Anderson's cluster bound for the five-state quantum Potts model on the infinite triangular lattice

Each site is bonded to its six nearest neighbours. Each site has one of five colours. A bond with equal colours has energy J, and each change of one site's colour has amplitude −h. Enclose the ground-state energy per site, e₀, for
  (a) J = −5; h = 8
  (b) J = −5; h = 9
  (c) J = −5; h = 4
  (d) J = −5; h = 2

Bounds are rounded outwards (lower ones down, upper ones up). Percentages come from the rounded numbers as printed.

(a) The lattice contains a triangle, with bonds 1–2, 1–3, 2–3. Let K be the same model on this cluster, with J = −15; h = 8. Its couplings total ΣJ = −45, Σh = 24, which is what H has for 3 sites, counting half of each bond at a site. The lattice's symmetries reach every site and every bond, so all copies of K add up to a multiple of H. Hence e₀ is at least K's lowest level divided by that number of sites.

No off-diagonal element is positive, so by Perron–Frobenius some ground state is nonnegative and has every symmetry. Up to the site permutations (1 2 3) and (1 2), and renaming the colours, the amplitudes (with their weights) are ψ₁ on AAA (5), ψ₂ on AAB (60), ψ₃ on ABC (60). The weight w counts the configurations that share an amplitude. K is symmetric for the squared norm Σ wψ², and ⟨K⟩ = Σ wψ(Kψ)/Σ wψ². On the amplitudes, K acts as
  (Kψ)₁ = −45ψ₁ − 96ψ₂
  (Kψ)₂ = −8ψ₁ − 55ψ₂ − 48ψ₃
  (Kψ)₃ = −48ψ₂ − 48ψ₃
For any positive ψ, the lowest level is a weighted average of the entry-by-entry ratios Kψ/ψ, as the overlap of ψ with that nonnegative ground state shows. So the least ratio is a lower bound (Barta). ψ = (94, 60, 49) gives Kψ = (−9990, −6404, −5232), so e₀ ≥ (−5232/49)/3 = −1744/49 ≥ −35.5919.

For an upper bound, give every site the unnormalized amplitudes (1, 1, 1, 1, 1). Two colours agree with probability 1/5, and the operator that sums all changes of a site's colour has the mean 4. With 3 bonds per site, e₀ ≤ −15·(1/5) − 8·4 = −35.

Hence −35.5919 ≤ e₀ ≤ −35, a gap of 1.8% of the trial energy's depth below the spectrum's mean (at −3).

(b) The lattice contains a triangle, with bonds 1–2, 1–3, 2–3. Let K be the same model on this cluster, with J = −5; h = 3. Its couplings total ΣJ = −15, Σh = 9, which is what H has for 1 site.

Now
  (Kψ)₁ = −15ψ₁ − 36ψ₂
  (Kψ)₂ = −3ψ₁ − 20ψ₂ − 18ψ₃
  (Kψ)₃ = −18ψ₂ − 18ψ₃
ψ = (72, 49, 41) gives Kψ = (−2844, −1934, −1620), so e₀ ≥ (−1620/41)/1 = −1620/41 ≥ −39.5122.

For an upper bound, give every site the unnormalized amplitudes (1, 1, 1, 1, 1). Two colours agree with probability 1/5, and the operator that sums all changes of a site's colour has the mean 4. With 3 bonds per site, e₀ ≤ −15·(1/5) − 9·4 = −39.

Hence −39.5122 ≤ e₀ ≤ −39, a gap of 1.4% of the trial energy's depth below the spectrum's mean (at −3).

(c) The lattice contains a triangle, with bonds 1–2, 1–3, 2–3. Let K be the same model on this cluster, with J = −15; h = 4. Its couplings total ΣJ = −45, Σh = 12, which is what H has for 3 sites.

Now
  (Kψ)₁ = −45ψ₁ − 48ψ₂
  (Kψ)₂ = −4ψ₁ − 35ψ₂ − 24ψ₃
  (Kψ)₃ = −24ψ₂ − 24ψ₃
ψ = (63, 22, 14) gives Kψ = (−3891, −1358, −864), so e₀ ≥ (−1297/21)/3 = −1297/63 ≥ −20.5874.

For an upper bound, give every site the unnormalized amplitudes (1, 1, 1, 1, 1). Two colours agree with probability 1/5, and the operator that sums all changes of a site's colour has the mean 4. With 3 bonds per site, e₀ ≤ −15·(1/5) − 4·4 = −19.

Hence −20.5874 ≤ e₀ ≤ −19, a gap of 9.9% of the trial energy's depth below the spectrum's mean (at −3).

(d) The lattice contains two triangles that share a side, with bonds 1–2, 1–3, 2–3, 2–4, 3–4. Let K be the same model on this cluster, with J = −15; h = 2 on sites 1, 4 and 3 elsewhere. Its couplings total ΣJ = −75, Σh = 10, which is what H has for 5 sites.

Up to the site permutations (1 4) and (2 3), and renaming the colours, the amplitudes (with their weights) are ψ₁ on AAAA (5), ψ₂ on AAAB (40), ψ₃ on AABA (40), ψ₄ on AABB (40), ψ₅ on AABC (240), ψ₆ on ABBA (20), ψ₇ on ABBC (60), ψ₈ on ABCA (60), ψ₉ on ABCD (120). Now
  (Kψ)₁ = −75ψ₁ − 16ψ₂ − 24ψ₃
  (Kψ)₂ = −2ψ₁ − 51ψ₂ − 6ψ₄ − 18ψ₅ − 2ψ₆ − 6ψ₇
  (Kψ)₃ = −3ψ₁ − 39ψ₃ − 4ψ₄ − 12ψ₅ − 3ψ₆ − 9ψ₈
  (Kψ)₄ = −6ψ₂ − 4ψ₃ − 30ψ₄ − 30ψ₅
  (Kψ)₅ = −3ψ₂ − 2ψ₃ − 5ψ₄ − 30ψ₅ − 3ψ₇ − 2ψ₈ − 10ψ₉
  (Kψ)₆ = −4ψ₂ − 6ψ₃ − 15ψ₆ − 12ψ₇ − 18ψ₈
  (Kψ)₇ = −4ψ₂ − 12ψ₅ − 4ψ₆ − 23ψ₇ − 12ψ₉
  (Kψ)₈ = −6ψ₃ − 8ψ₅ − 6ψ₆ − 12ψ₈ − 8ψ₉
  (Kψ)₉ = −20ψ₅ − 6ψ₇ − 4ψ₈ − 10ψ₉
ψ = (97, 10, 9, 4, 2, 3, 2, 2, 1) gives Kψ = (−7651, −782, −709, −276, −148, −199, −134, −120, −70), so e₀ ≥ (−7651/97)/5 = −7651/485 ≥ −15.7753.

For an upper bound, give every site the unnormalized amplitudes (9, 1, 1, 1, 1). Two colours agree with probability 1313/1445, and the operator that sums all changes of a site's colour has the mean 84/85. With 3 bonds per site, e₀ ≤ −15·(1313/1445) − 2·(84/85) ≤ −15.6062.

Hence −15.7753 ≤ e₀ ≤ −15.6062, a gap of 1.3% of the trial energy's depth below the spectrum's mean (at −3).